Is there a gap in a four-state chain with the moves 02 ↔ 20, 03 ↔ 21 and 13 ↔ 22?

Each site of an infinite chain has the states |0⟩, |1⟩, |2⟩, |3⟩, and H = Σhᵢ, where hᵢ acts on 2 consecutive sites as P₁ + P₂ + P₃ + P₄, with orthogonal projectors on
P₁: |02⟩ − |20⟩
P₂: 2|03⟩ − 3|21⟩
P₃: |13⟩ − |22⟩
P₄: the span of |01⟩, |11⟩, |31⟩
Bound Δ, the infimum of the positive spectrum over all finite defects and domain walls between zero-energy states.

All bounds are rounded outwards (lower ones down, upper ones up).

The moves conserve the count N(1) + 2N(2) + 3N(3). Up to period 3, the repeating patterns on which no term acts are 0, 3, 23 and 233.

On 3 sites, h₁+h₂ splits the strings on which it acts into connected classes. Those with the lowest nonzero levels are:
001 (and 10 more with this spectrum): 1
002 020 200: [[1,−1,0], [−1,2,−1], [0,−1,1]]/2, eigenvalues 0, 1/2, 3/2
003 021 201: [[8,−12,0], [−12,31,−13], [0,−13,39]]/26, characteristic polynomial (x − 1)(13x² − 26x + 2), eigenvalues (13 − √143)/13, 1, (13 + √143)/13
013 022 130 202 220: [[3,−1,0,0,0], [−1,2,0,−1,0], [0,0,1,0,−1], [0,−1,0,2,−1], [0,0,−1,−1,2]]/2, characteristic polynomial (x − 1)(16x⁴ − 64x³ + 76x² − 24x + 1), eigenvalues 0.0489, 0.412, 1, 1.59, …
023 131 203 221: [[13,0,−13,0], [0,39,0,−13], [−13,0,21,−12], [0,−13,−12,31]]/26, characteristic polynomial 13x⁴ − 52x³ + 65x² − 26x + 1, eigenvalues 0.0429, 0.710, 1.29, 1.96
030 210 (and 6 more with this spectrum): [[4,−6], [−6,9]]/13, eigenvalues 0, 1
031 211: [[17,−6], [−6,22]]/13, eigenvalues 1, 2
033 132 213 222: [[8,0,−12,0], [0,13,0,−13], [−12,0,31,−13], [0,−13,−13,26]]/26, characteristic polynomial x(x − 1)(52x² − 104x + 21), eigenvalues 0, (26 − √403)/26, 1, (26 + √403)/26
113 122 (and 1 more with this spectrum): [[3,−1], [−1,1]]/2, characteristic polynomial 2x² − 4x + 1, eigenvalues (2 − √2)/2, (2 + √2)/2

Lower bounds. Let εₘ be the least nonzero level of m consecutive terms with open ends. Terms more than 1 apart commute, so their products are ≥ 0, and ‖h‖ ≤ 1. Squaring the block and adding its translates, as Knabe did, then gives Δ ≥ (mεₘ − 1)/(m − 1), which no length below makes positive. A semidefinite program also looks for a γ for which H² − γH splits into positive m-term pieces and positive distant products, so Δ ≥ γ.
m | largest matrix | εₘ ≥ | in the class of | unknowns in the program | γ | seconds
2 | 5 | 0.0429 | 023 | 6 | fails (≈ −0.78) | 0.02
3 | 12 | 0.0245 | 0033 | 70 | fails (≈ −0.12) | 0.07
4 | 28 | 0.0321 | 02333 | – | not run | 0.08
5 | 66 | 0.0321 | 023330 | – | not run | 0.3

Upper bounds. H maps a finite defect in such patterns only to other shapes and positions of it, and any positive level among these is at least Δ (z is the Bloch phase per step, tried at ±1). A search of hundreds of defects for low levels gave these examples:
- …000 1 000… cannot move. On it H = 1.
- …333 1 333… and …333 22 333… form a closed class, which stays in place. On it 2H = [[3,−1], [−1,1]]. Here the lowest level is (2 − √2)/2 ≤ 0.2929.
- …000 2 000… only hops, in steps of 1. On it 2H = 2 − z − z⁻¹. Its rank is 0 at z = 1 but 1 at z = −1. So a band rises continuously from zero, as about 0.50 times the squared change in wave number.

Hence Δ = 0, and no block of any length could give a positive bound.